Magnetization steps of spins 1 on a hexagonal bipyramid

All 8 sites have spin s = 1. H = Σ J Sᵢ·Sⱼ over 18 bonds:
J = 1 on the path 1–2–…–7, 1–6, 1–7, 1–8, 2–7, 2–8, 3–7, 3–8, 4–7, 4–8, 5–7, 5–8, 6–8
Bound the lowest energy E(S) of each total spin. With M the total Sᶻ, which M are provably the ground state's in H − hM?

Bounds on E(S) are rounded outwards (lower ones down, upper ones up). Gaps, steps and percentages come from the printed numbers.

The polarized state has E(8) = 18×1 = 18. A magnon Σ uᵢS⁻ᵢ lowers this by ε if εuᵢ = Σⱼ J sⱼ(uᵢ − uⱼ). Here Σⱼ J sⱼ is 4 on {1…6} and 6 on {7,8}, which leads to ε(ε − 3)²(ε − 5)²(ε − 6)²(ε − 8) = 0. The largest ε is 8. With each spin split into 2s spins 1/2, magnons are bosons whose hard cores and SᶻSᶻ repulsion (J > 0) only raise the energy, so E(8 − k) ≥ 18 − 8k, and ε is the saturation field. A mode with this ε has u = 1 on {1…6} and −3 on {7,8}.

For S = 4, split H − (72/13)M into solvable pieces and their symmetry images, whose minima add up to a lower bound. S(A) sums the spins on the sites A, and a ⊗ b → c gives the sizes of two spins and of their sum. M′ is a piece's own M:
  (5/13) S₁·S₂ − (10/13)M′ is least at 1 ⊗ 1 → 1: (5/13)×(−1) − (10/13)×1 = −15/13; likewise S₁·S₆, S₂·S₃, S₃·S₄, S₄·S₅ and S₅·S₆
  (2/13) S(1,2,7)² − (8/13)M′ is least at spin 1: (2/13)×2 − (8/13)×1 = −4/13 [12 images]
  (1/13) S(7,8)·S(1…5) − (4/13)M′ is least at 2 ⊗ 5 → 3: (1/13)×(−12) − (4/13)×3 = −24/13 [6 images]
Bonds in several pieces get their full J: 5/13 + 2×4/13 = 1 on 1–2; 2×4/13 + 5×1/13 = 1 on 1–7 (and bonds equivalent by symmetry). The pieces' fields total 2×10/13 + 4×8/13 + 5×4/13 = 72/13 on 1…6; 6×8/13 + 6×4/13 = 72/13 on 7, 8. Subtract the squares' s(s+1) terms, 144/13. The sum is −6×15/13 − 12×4/13 − 6×24/13 − 144/13 = −426/13, so at M = S, E(S) ≥ −426/13 + (72/13)S.

A moment bound minimizes ⟨H⟩ requiring only ⟨O†O⟩ ≥ 0 for spin polynomials O of a given degree (at degree 3, scalars and vectors on connected sites), and that S² acts as S(S+1) in the moments used. From degree 2 it also uses two facts about a sector's lowest state: ⟨[H, Sᵢ·Sⱼ×Sₖ]⟩ = 0, and ⟨[O, [H, O]]⟩ ≥ 0 for O = Σ c Sᵢ·Sⱼ. At S = 4 the sizes are 5 (<0.1 s), 44 (<0.1 s) and 221 (0.4 s) moments. Certified bounds on E(S), with the pieces retuned for each S:
S | multiplets | magnons ≥ | pieces ≥ | degree 1 ≥ | degree 2 ≥ | degree 3 ≥ | trial ≤
7 | 7 | 10.000 | 9.473 | −0.001 | 9.999 | 9.999 | 10.000
6 | 28 | 2.000 | 1.285 | −7.001 | 2.999 | 2.999 | 3.001
5 | 76 | −6.000 | −5.000 | −12.498 | −3.001 | −3.001 | −2.999
4 | 154 | −14.000 | −10.616 | −14.884 | −8.001 | −8.001 | −7.999
3 | 238 | −22.000 | −13.600 | −16.600 | −10.167 | −10.001 | −9.999
2 | 280 | −30.000 | −16.000 | −17.643 | −11.650 | −11.499 | −11.489
1 | 232 | −38.000 | −18.000 | −18.001 | −12.451 | −12.326 | −12.298
0 | 91 | −46.000 | −18.000 | −17.334 | −12.565 | −12.469 | −12.461

Relative to the spectrum's width, about 18 + 12.461 = 30.461, the worst gaps to the trial energies are 110% for magnons (at S = 0), 19% for pieces (at S = 1), 33% for degree 1 (at S = 6), 0.55% for degree 2 (at S = 3) and 0.092% for degree 3 (at S = 1).

M = S is lowest wherever its trial energy − hS is below the lower bound − hS′ of every other spin S′. That proves these steps below saturation:
  M = 0 between h = 0 and −12.326 + 12.461 = 0.135
  M = 1 between h = −12.298 + 12.469 = 0.171 and −11.499 + 12.298 = 0.799
  M = 2 between h = −11.489 + 12.326 = 0.837 and −10.001 + 11.489 = 1.488
  M = 3 between h = −9.999 + 11.499 = 1.5 and −8.001 + 9.999 = 1.998
  M = 4 between h = −7.999 + 10.001 = 2.002 and −3.001 + 7.999 = 4.998
  M = 5 between h = −2.999 + 8.001 = 5.002 and 2.999 + 2.999 = 5.998
  M = 6 between h = 3.001 + 3.001 = 6.002 and 10 − 3.001 = 6.999
  M = 7 between h = 10 − 2.999 = 7.001 and 18 − 10 = 8
The widest of these, at 1/2 of the full M, spans 37% of the saturation field.